30 particles with the Coulomb repulsion 1/r in a periodic 2D cell

30 identical classical particles lie in a periodic cell of area 30, which is a 60° rhombus. They and their images interact by v(r) = 1/r, in a uniform neutralizing background. Enclose e₀, the least value of the energy per particle e.

Bounds, including those on the frustration, are rounded outwards (lower ones down, upper ones up) after allowing for numerical error, which can move even a round value. Gaps come from the printed bounds.

The edges are 5.886, 5.886, and the wave exp(2πik·x) with indices (n₁ n₂) has k² = q/25.981, where q = n₁² + n₂² − n₁n₂. Take Ewald's split v = s + w with s = erfc(√π r)/r, and let a hat denote the Fourier transform. Then e = b + ½ Σ s(r) + ½ Σ m ŵ(k). The first sum is over a particle's partners and images, averaged over particles, and the second over k ≠ 0, with m = |Σ exp(2πik·x)|²/900. The constant is b = [−ŝ(0) − w(0)]/2 = −2. Both sums are nonnegative, so e₀ ≥ −2.0001.

A Bravais lattice fits if its reciprocal basis has integer indices with determinant ±30. The best found are:
basis | q | first three r (partners) | ½ Σ s | ½ Σ m ŵ | e, at most
(3 −3) (4 6) | 27, 28 | 1.019 (2), 1.038 (2), 1.193 (2) | 0.021673 | 0.021673 | −1.95665
(5 0) (1 6) | 25, 31 | 0.981 (2), 1.092 (2), 1.177 (2) | 0.022573 | 0.022573 | −1.95485
(5 5) (4 −2) | 25, 28 | 0.981 (2), 1.038 (2), 1.287 (2) | 0.024172 | 0.024172 | −1.95165
(5 0) (3 6) | 25, 27 | 0.981 (2), 1.019 (2), 1.415 (4) | 0.0252 | 0.0252 | −1.9496
None of 304 numerical descents beats the first.

Following Delsarte and Yudin, move a function g(x) = Σ g_k cos(2πk·x)/30 from the first sum to the second. Both stay nonnegative if g lies below s summed over images and g_k ≥ −ŵ(k), and the bound rises by [g₀ − g(0)]/2. Linear programs find g, and Taylor bounds on boxes prove the inequality. Gaps are relative to the 0.0434 between b and the upper bound. Unused waves have g_k = 0, so their ½ Σ m ŵ is dropped, which is listed for the best trial on the same scale. The relaxed (dual) optimum can give an unused wave an impossible m ≤ −0.002, and the first with k² < 5.5 is named.
q up to | waves | lower bound | gap | dropped | violated | seconds
7 | 30 | −1.9961 | 91% | 50% | m(3 3) = −0.41 | 0.09
16 | 60 | −1.9835 | 62% | 50% | m(5 3) = −0.20 | 0.2
28 | 108 | −1.9774 | 48% | 5.4% | m(7 5) = −0.10 | 0.3
57 | 210 | −1.96031 | 8.4% | under 0.1% | m(9 5) = −0.042 | 0.2
84 | 312 | −1.96007 | 7.9% | under 0.1% | m(11 6) = −0.060 | 0.4
129 | 474 | −1.96006 | 7.9% | under 0.1% | m(13 9) = −0.096 | 0.3
So −1.96006 ≤ e₀ ≤ −1.95665.

Some waves of the best certificate, with m averaged over those related by symmetry (uncertified; 0 means zero within the solvers' tolerance):
indices | number | q | k | ŵ | ŵ + g_k | m, relaxed | m, trial
(1 1) | 6 | 1 | 0.196 | 3.17 | 3.19 | 0 | 0
(2 1) | 6 | 3 | 0.340 | 1.16 | 1.16 | 0 | 0
(2 2) | 6 | 4 | 0.392 | 0.829 | 0.825 | 0 | 0
(3 2) | 12 | 7 | 0.519 | 0.372 | 0.354 | 0 | 0
(3 3) | 6 | 9 | 0.589 | 0.238 | 0.213 | 0 | 0
(4 2) | 6 | 12 | 0.680 | 0.130 | 0.104 | 0 | 0
(4 3) | 12 | 13 | 0.707 | 0.108 | 0.0806 | 0 | 0
(4 4) | 6 | 16 | 0.785 | 0.0627 | 0.0356 | 0 | 0
(5 3) | 12 | 19 | 0.855 | 0.0375 | 0.0169 | 0 | 0
(5 4) | 12 | 21 | 0.899 | 0.0269 | 0.00697 | 0 | 0
(5 5) | 6 | 25 | 0.981 | 0.0142 | 0.00023 | 0 | 0
(6 3) | 6 | 27 | 1.019 | 0.0104 | 0 | 0.0079 | 0.33
(6 4) | 12 | 28 | 1.038 | 0.00892 | 0 | 0.15 | 0.17
(6 5) | 12 | 31 | 1.092 | 0.00566 | 0 | 0.35 | 0
(6 6) | 6 | 36 | 1.177 | 0.00269 | 0.0012 | 0 | 0
(7 4) | 12 | 37 | 1.193 | 0.00233 | 0 | 0.0015 | 0.17
(7 5) | 12 | 39 | 1.225 | 0.00174 | 0.00095 | 0 | 0
(7 6) | 12 | 43 | 1.286 | 0.000980 | 0.0026 | 0 | 0
(9 8) | 12 | 73 | 1.676 | 1.58×10⁻⁵ | 0.00037 | 0 | 0.17
Over all waves, and from unrounded values, the trial's ½ Σ (ŵ + g_k) m is 11% of the gap, with 11% from (9 8), and its pairs' s − g is the rest.

The infinite triangular crystal has e = −1.960516. This cell provably frustrates it, by between 0.00045 and 0.0039 per particle.